Replacing the long-range repulsion in an acyclic C₁₁H₁₃ non-Kekulé triradical by a short-range lower bound

The molecule is C₁₁H₁₃, with the SMILES [CH2]C(=C)C=C(C=C)C=C([CH2])[CH2]. Its 11 carbons, numbered in that order, have one π orbital each, and the 10 bonds are 1–2–3, 4–5–6–7, 8–9–10, 2–4, 5–8 and 9–11. The Hamiltonian is H = −t Σ hᵢⱼ + U Σ nᵢ↑nᵢ↓ + Σ Vᵢⱼ(nᵢ − 1)(nⱼ − 1), where hᵢⱼ = Σσ (c†ᵢσ cⱼσ + h.c.) hops along a bond. Here t = 2.4 eV and U = 11.26 eV. The geometry is idealized as flat, with bonds of 1.4 Å and 120° angles; 1–2–4–5, 2–4–5–6, 8–5–6–7, 4–5–8–9 and 5–8–9–11 are trans. The last sum has each pair of atoms once. At r Å apart, Vᵢⱼ is Ohno's form U/√(1 + (Ur/14.4)²) rounded to 0.01 eV, which at the shortest distances gives 7.59 eV at 1.40 Å, 5.25 eV at 2.425 Å and 4.68 eV at 2.80 Å.

E₀ is the lowest energy of this finite Pariser–Parr–Pople model with 11 π electrons. How much of the repulsion can a short-range model keep, while staying below it as an operator?

Bounds are rounded outwards (lower ones down, upper ones up), and the uniform repulsion W is rounded down. Errors come from the printed numbers.

Up to one-body terms the repulsion is ½Σᵢⱼ Vᵢⱼnᵢnⱼ, with Vᵢᵢ = U. Some of its rows are:
atom 1: 11.26, 7.59, 5.25, 5.25, 3.67, 2.87, 2.77, 3.28, 2.51, 2.20, 2.20
atom 2: 7.59, 11.26, 7.59, 7.59, 5.25, 3.67, 3.28, 4.68, 3.28, 2.77, 2.77
atom 3: 5.25, 7.59, 11.26, 5.25, 4.68, 3.28, 2.77, 5.25, 3.67, 2.87, 3.28
atom 4: 5.25, 7.59, 5.25, 11.26, 7.59, 5.25, 4.68, 5.25, 3.67, 3.28, 2.87
atom 5: 3.67, 5.25, 4.68, 7.59, 11.26, 7.59, 5.25, 7.59, 5.25, 4.68, 3.67
atom 6: 2.87, 3.67, 3.28, 5.25, 7.59, 11.26, 7.59, 5.25, 4.68, 5.25, 3.28

Put xᵢ = nᵢ − 1, so that Σxᵢ = 0; all eigenvalues below are on such neutral vectors. If V − W is positive semidefinite on them, dropping ½x·(V − W)x can only lower the energy. This is Onsager's argument, and it leaves the repulsion W and a one-body potential. The simpler model's ground state, tried in the full H, also gives an upper bound. A uniform on-site W can be as large as V's least eigenvalue, 1.845 eV, whose charge pattern is (0.07, −0.30, 0.05, 0.39, −0.60, 0.33, −0.17, 0.39, −0.29, 0.06, 0.06). With W = 1.84 eV, the dropped term's mean in H's numerical ground state is spread over V's eigenvectors as follows.

eigenvalue v | ⟨x²⟩ along it | ½(v − 1.84)⟨x²⟩
1.845 | 0.6617 | 0.002
2.164 | 0.5668 | 0.092
2.555 | 0.5336 | 0.191
3.675 | 0.5139 | 0.472
4.839 | 0.2852 | 0.428
5.717 | 0.2343 | 0.454
6.004 | 0.2325 | 0.484
8.279 | 0.1769 | 0.570
13.352 | 0.0713 | 0.410
18.019 | 0.0480 | 0.388

A small semidefinite program then chooses, for each of three ranges, a W that is positive semidefinite on neutral vectors and makes that mean nearly least, and V − W ⪰ 0 is checked exactly after rounding. The table has each entry where some W isn't 0.

atom or pair | V | W on-site | W up to one bond | W up to two bonds
1 | 11.26 | 5.42 | 5.24 | 8.84
2 | 11.26 | 0.38 | 5.19 | 7.03
3 | 11.26 | 4.25 | 5.36 | 5.57
4 | 11.26 | 2.72 | 4.46 | 5.58
5 | 11.26 | 1.12 | 2.81 | 5.27
6 | 11.26 | 1.09 | 3.70 | 4.95
7 | 11.26 | 4.49 | 6.27 | 6.14
8 | 11.26 | 2.90 | 3.20 | 5.46
9 | 11.26 | 0.02 | 4.84 | 6.53
10 | 11.26 | 5.44 | 5.04 | 5.52
11 | 11.26 | 5.81 | 5.30 | 8.38
1–2 | 7.59 | 0 | 1.95 | 4.56
2–3 | 7.59 | 0 | 2.08 | 2.85
2–4 | 7.59 | 0 | 1.54 | 3.00
4–5 | 7.59 | 0 | 0.93 | 1.99
5–6 | 7.59 | 0 | 0.81 | 1.83
5–8 | 7.59 | 0 | 0.44 | 2.12
6–7 | 7.59 | 0 | 1.72 | 2.33
8–9 | 7.59 | 0 | 1.24 | 2.92
9–10 | 7.59 | 0 | 1.70 | 2.63
9–11 | 7.59 | 0 | 1.84 | 4.11
1–3 | 5.25 | 0 | 0 | 1.84
1–4 | 5.25 | 0 | 0 | 1.78
2–5 | 5.25 | 0 | 0 | 0.60
3–4 | 5.25 | 0 | 0 | 0.61
4–6 | 5.25 | 0 | 0 | 0.28
4–8 | 5.25 | 0 | 0 | 0.22
5–7 | 5.25 | 0 | 0 | 0.22
5–9 | 5.25 | 0 | 0 | 0.55
6–8 | 5.25 | 0 | 0 | 0.43
8–10 | 5.25 | 0 | 0 | 0.90
8–11 | 5.25 | 0 | 0 | 1.66
10–11 | 5.25 | 0 | 0 | 1.67

Each interacting model's energy is certified by Barta's inequality in Lieb's cone of spin-reflection-positive states, in about 3.1 s. The best determinant found, with Sᶻ = 3/2, gives −19.325 eV, which is 1.009 eV above the last row's upper bound. Errors are measured from that bound, as shares of this correlation energy.

W | largest eigenvalue of V − W | dropped term's mean in H's state | Σ⟨nᵢ↑nᵢ↓⟩ in the simpler model | E₀ ≥ | E₀ ≤ | lower bound's error
none (Hartree) | 18.02 | 6.548 | degenerate | −28.533 | – | 813%
uniform on-site | 16.18 | 3.491 | 2.05 | −24.481 | −19.496 | 411%
on-site | 15.23 | 2.343 | 1.86 | −23.050 | −19.850 | 269%
up to one bond | 10.25 | 1.205 | 1.78 | −21.655 | −20.196 | 131%
up to two bonds | 5.40 | 0.674 | 1.73 | −21.047 | −20.290 | 71%
all of V | 0.00 | 0.000 | 1.66 | −20.335 | −20.334 | –

Cutting V off in the fluctuations x, while keeping the one-body potential, isn't safe. Taking U alone or U and the bonds' Vᵢⱼ as W leaves least eigenvalues of −9.42 and −11.30 eV in V − W, and gives energies of about −11.812 and −21.467 eV, the first of which is above E₀.